The equation of state of the Hubbard model on a chain with triangles, four-rings and four sites per cell

Spin-½ electrons move on an infinite one-dimensional lattice with sites A, B, C and D in each cell. Each cell's bonds, with the far end's cell offset in brackets, are of five types:
  α: A–B
  β: A–C, B–C
  γ: A–D, B–D
  δ: C–C(1)
  ζ: D–C(1)
Coordination numbers are 3 for A, B and D, and 5 for C.

  H = −Σ_bonds t T_ij + Σ_sites U d_i,

with T_ij = Σ_σ (c†_iσ c_jσ + h.c.), n_i = n_i↑ + n_i↓ and d_i = n_i↑ n_i↓. Here t = 1 and U = 4. Let e(n) be the ground-state energy per site at n electrons per site. What do bounds on it prove about the chemical potential, the charge gap at n = 3/4 and phase separation?

Bounds are rounded outwards (lower ones down, upper ones up), and the lines' intercepts down. Percentages come from the printed numbers.

Lower bounds come from Anderson's argument. In a symmetry-averaged state equivalent terms have equal means, so one cell of H − μ Σ n_i has the same mean as any cluster operator h with the same total coefficient for each type of term. That mean is at least the lowest level of h over all particle numbers, or the sum of these if several clusters share h. The equivalent sites are A ~ B. The coefficients are optimized on the sites A0 C0 D0 C1 (I) and A0 B0 C0 D0 (II), and then on A0 B0 C0 D0 A1 B1 C1 D1, there with T_ij and S_i·S_j allowed on further pairs (S_i the spin at i), in 6 s a point. Sites are named by position, so B1 is site B of cell 1. Upper bounds are from matrix-product states of bond dimension up to 56. The gap between the two is given relative to the energy that the upper bound gains over uncorrelated sites, filled at random so as to minimize just the on-site terms.

At n = 3/4, with sites numbered from 1 as listed, the coefficients on four sites, at μ = 0.8, round to
  h on I = −0.89 T_12 − 0.89 T_13 − T_24 − T_34 + 1.68 d_1 + 1.88 d_2 + 1.94 d_4 + 3.09 d_3 − 0.23 n_1 − 0.33 n_2 − 0.47 n_4 − 0.66 n_3.
  h on II = −T_12 − 1.11(T_13 + T_23)/2 − 1.11(T_14 + T_24)/2 + 6.32(d_1 + d_2)/2 + 0.18 d_3 + 0.91 d_4 − 1.37(n_1 + n_2)/2 − 0.14 n_4.
With 0, 1, 2, … electrons the lowest levels are about 0.00, −2.33, −4.261, −4.263, −4.268, −3.11, −1.71, 1.51, 5.21 on I; 0.00, −2.25, −3.861, −3.863, −3.64, −2.75, −1.61, 0.91, 4.39 on II. The proved minima give e ≥ [−4.2678 − 3.8627 + 0.8 × 3]/4 ≥ −1.433. A separate certificate, not shown, has less rounded coefficients, and its own minima over all particle numbers give −1.432.

The table's other lower bounds, including all those on 8 sites, come from separate certificates that are not shown. Unless stated otherwise, what follows uses the better lower bound in each row. Each certificate holds at every density, as a line of slope μ below e(n).
n | lower bound, 4 sites | lower bound, 8 sites | upper bound | uncorrelated sites | gap | the better bound's line
1/4 | −0.898 | −0.878 | −0.787 | 0 | 12% | −0.128 − 3.003n
1/2 | −1.575 | −1.282 | −1.231 | 0 | 4.1% | −0.812 − 0.94n
3/4 | −1.432 | −1.166 | −1.104 | 0 | 5.6% | −1.682 + 0.688n
1 | −1.009 | −0.802 | −0.703 | 0 | 14% | −3.305 + 2.503n
5/4 | −0.238 | −0.035 | 0.032 | 1.000 | 6.9% | −4.24 + 3.364n
3/2 | 0.828 | 1.039 | 1.136 | 2.000 | 11% | −6.31 + 4.899n
7/4 | 2.254 | 2.265 | 2.378 | 3.000 | 18% | −9.313 + 6.616n
Exactly, e(0) = 0 and e(2) = 4.

Since e is convex, its slopes on either side of n lie between those of any chords to a lower and a higher density. The best chords give:
  n = 1/4: μ ≥ (−0.878 − 0)/0.25 ≥ −3.52 and μ ≤ (−1.231 + 0.878)/0.25 ≤ −1.41
  n = 1/2: μ ≥ (−1.282 + 0.787)/0.25 ≥ −1.98 and μ ≤ (−1.104 + 1.282)/0.25 ≤ 0.72
  n = 3/4: μ ≥ (−1.166 + 1.231)/0.25 ≥ 0.26 and μ ≤ (−0.703 + 1.166)/0.25 ≤ 1.86
  n = 1: μ ≥ (−0.802 + 1.104)/0.25 ≥ 1.20 and μ ≤ (0.032 + 0.802)/0.25 ≤ 3.34
  n = 5/4: μ ≥ (−0.035 + 0.703)/0.25 ≥ 2.67 and μ ≤ (1.136 + 0.035)/0.25 ≤ 4.69
  n = 3/2: μ ≥ (1.039 − 0.032)/0.25 ≥ 4.02 and μ ≤ (2.378 − 1.039)/0.25 ≤ 5.36
  n = 7/4: μ ≥ (2.265 − 1.136)/0.25 ≥ 4.51 and μ ≤ (4 − 2.265)/0.25 ≤ 6.94
The charge gap at n = 3/4, the jump of the slope, is at most 1.86 − 0.26 = 1.6. Chords cannot show that it is positive.

If two densities coexist, e is linear between them. That rules out these pairs, and any that enclose them:
  0 and 1/2: mixed with weights 1/2 and 1/2, they have energy at least −0.641, but e(1/4) ≤ −0.787;
  1/4 and 3/4: mixed with weights 1/2 and 1/2, they have energy at least −1.022, but e(1/2) ≤ −1.231;
  1/2 and 1: mixed with weights 1/2 and 1/2, they have energy at least −1.042, but e(3/4) ≤ −1.104;
  3/4 and 5/4: mixed with weights 1/2 and 1/2, they have energy at least −0.601, but e(1) ≤ −0.703;
  1 and 3/2: mixed with weights 1/2 and 1/2, they have energy at least 0.118, but e(5/4) ≤ 0.032;
  3/2 and 2: mixed with weights 1/2 and 1/2, they have energy at least 2.519, but e(7/4) ≤ 2.378.

At a given μ the density minimizes e − μn. A line a + sn and a trial value Φ of e − μn then require a + (s − μ)n ≤ Φ.
  At μ = −1 the state with n = 1/2 reaches −0.731, so n ≥ (−0.731 + 0.128)/(−3.003 + 1) ≥ 0.30 and n ≤ (−0.731 + 1.682)/(0.688 + 1) ≤ 0.57.
  At μ = 1 the state with n = 3/4 reaches −1.854, so n ≥ (−1.854 + 1.682)/(0.688 − 1) ≥ 0.55 and n ≤ (−1.854 + 3.305)/(2.503 − 1) ≤ 0.97.
  At μ = 3 the state with n = 5/4 reaches −3.718, so n ≥ (−3.718 + 1.682)/(0.688 − 3) ≥ 0.88 and n ≤ (−3.718 + 6.310)/(4.899 − 3) ≤ 1.37.
  At μ = 4.5 the state with n = 3/2 reaches −5.614, so n ≥ (−5.614 + 4.240)/(3.364 − 4.5) ≥ 1.20 and n ≤ (−5.614 + 6.310)/(4.899 − 4.5) ≤ 1.75.